Contact forces on a line: energy bounds for ABCD with masses 1 : 2 : 1 : 1

Particles on a continuous line, at zero total momentum, have H = Σpᵢ²/2mᵢ − Σgᵢⱼ δ(xᵢ − xⱼ), with ħ = 1, masses m_A = 1, m_B = 2, m_C = 1 and m_D = 1, and couplings g_AB = 2, g_AC = −1, g_AD = 4, g_BC = 1, g_BD = 0 and g_CD = 1. Bound the bottom E of the spectrum of ABCD, and test its stability.

Bounds given as decimals are rounded outwards (lower ones down, upper ones up), and decimal values of ε down. Percentages come from the printed numbers.

Pairs. If the kinetic energy is shared out as Σaᵢⱼpᵢⱼ², with pᵢⱼ conjugate to xᵢ − xⱼ, each attractive pair contributes at least −g²/4a. With μ the reduced mass, the naive a = 1/(6μ) drops the pairs' overall motion, and Hall and Post's a = (mᵢ + mⱼ)/(2μΣm) does not. Their optimized version also mixes spectators' momenta into each pᵢⱼ (particles are numbered alphabetically). Percentages are gaps to the best upper bound, relative to its size.
The attractive pairs AB, AD, BC and CD get a = (1/4, 1/3, 1/4, 1/3) and E ≥ −4 − 12 − 1 − 3/4 = −71/4 (195%), or a = (9/20, 2/5, 9/20, 2/5) and E ≥ −20/9 − 10 − 5/9 − 5/8 = −965/72 (123%). With p₁₂ = (p₁ − p₂)/2 − (9/115)p₃ + (113/460)p₄, p₁₄ = (p₁ − p₄)/2 + (2/17)p₂ + (5/306)p₃, p₂₃ = (p₂ − p₃)/2 + (283/954)p₁ + (14/53)p₄ and p₃₄ = (p₃ − p₄)/2 − (90/259)p₁ − (211/1036)p₂, the shares can be a = (0.5844, 0.9514, 0.4179, 0.4408), rounded down, and E ≥ −7.081 (18%).

Orderings. Cut space into the orderings of the particles, and split each contact's g into shares y and y′ for the two orderings that meet there. In one ordering, give the particles numbers u that step up by y from left to right. Completing the squares |∂ᵢΨ + 2mᵢuᵢΨ|², with Σmu shifted to 0, absorbs those shares and leaves the energy ε = −2[Σmu² − (Σmu)²/Σm], so E ≥ min ε. One choice is y = g/2. Another is Barta's, 2mᵢuᵢ = −∂ᵢ ln ψ for ψ = exp(−Σκᵢⱼ|xᵢ − xⱼ|) with κ = μg, and then ε is ψ's local energy. Mirror images are counted together.
Here κ = 4/3 (AB), −1/2 (AC), 2 (AD), 2/3 (BC), 0 (BD) and 1/2 (CD).
ordering | ε for y = g/2 | 2mu from ψ | its ε
ABCD | −22/5 | −17/6, 2/3, −1/3, 5/2 | −263/36
ABDC | −12/5 | −17/6, 2/3, 3/2, 2/3 | −197/36
ACBD | −2/5 | −17/6, −5/3, 2, 5/2 | −343/36
ACDB | −2/5 | −17/6, −5/3, 5/2, 2 | −343/36
ADBC | −38/5 | −17/6, 3/2, 2/3, 2/3 | −197/36
ADCB | −62/5 | −17/6, 3/2, −2/3, 2 | −229/36
BACD | −2 | −2, −1/6, −1/3, 5/2 | −151/36
BADC | −22 | −2, −1/6, 3/2, 2/3 | −85/36
BCAD | −6 | −2, 2/3, −7/6, 5/2 | −181/36
BDAC | −38/5 | −2, −5/2, 23/6, 2/3 | −421/36
CABD | −8/5 | −2/3, −23/6, 2, 5/2 | −421/36
CBAD | −78/5 | −2/3, −2/3, −7/6, 5/2 | −149/36
Halving is limited by BADC, where u = (0, 1, 3, 7/2) and E ≥ −2[89/4 − (15/2)²/5] = −22 (266%). Barta's choice is limited by BDAC, and gives E ≥ −421/36 (94%).

Best shares. Maximizing min ε, with y + y′ ≥ g at each contact, is a convex problem, whose solution is rounded here. The last column compares its multipliers with the orderings' probabilities in the best one-term trial state, each rounded so that they add up to 1.
ordering | y | ε | probability
ABCD | 1.44, −0.23, 1.26 | −6.211 | 0.039 / 0.033
ABDC | 1.74, 0.49, −0.26 | −6.226 | 0.106 / 0.103
ACBD | 0.22, 1.23, 0.59 | −6.180 | 0.023 / 0.022
ACDB | 0.21, 1.83, −0.59 | −6.213 | 0.027 / 0.026
ADBC | 2.22, −0.49, 0.24 | −6.182 | 0.142 / 0.155
ADCB | 2.06, −0.83, 0.76 | −6.213 | 0.059 / 0.058
BACD | 0.56, −0.18, 1.74 | −6.160 | 0.042 / 0.044
BADC | 0.26, 1.72, −0.74 | −6.208 | 0.117 / 0.140
BCAD | 0.9, −0.82, 1.94 | −6.194 | 0.060 / 0.066
BDAC | −0.49, 2.28, −1.21 | −6.148 | 0.131 / 0.095
CABD | −1.22, 1.8, 0.49 | −6.205 | 0.115 / 0.080
CBAD | 0.1, 0.2, 1.78 | −6.211 | 0.139 / 0.178
So E ≥ −6.226, and with six decimals in y, E ≥ −6.195 (3.0%, 0.1 s).

Upper bounds. The state exp(−Σ c × gap between neighbours) is continuous if each rate c depends only on the two groups that the gap separates, and an ordering then has weight Π1/c, as does its mirror image.
Barta's ψ has c = 17/6 (A|BCD), 2 (B|ACD), 2/3 (C|ABD), 5/2 (D|ABC), 13/6 (AB|CD), 9/2 (AC|BD) and 4/3 (AD|BC), and the weighted mean of its ε gives E ≤ −5.707. Rates (3, 2.2, 0.82, 2.6, 2.7, 4, 1.8) give −5.919, and a sum of six such terms gives −6.014 (4.9 s).

Result. The same method bounds the fragments, whose energies are the break-up thresholds. For the whole cluster, −6.195 ≤ E ≤ −6.014. The thresholds obey E(ABD) ≥ −5.755, E(BC) + E(AD) ≥ −4.334, E(ACD) ≥ −4.037 and E(CD) + E(AB) ≥ −1.584, and the rest are no lower than the last, so ABCD is stable by at least 0.25.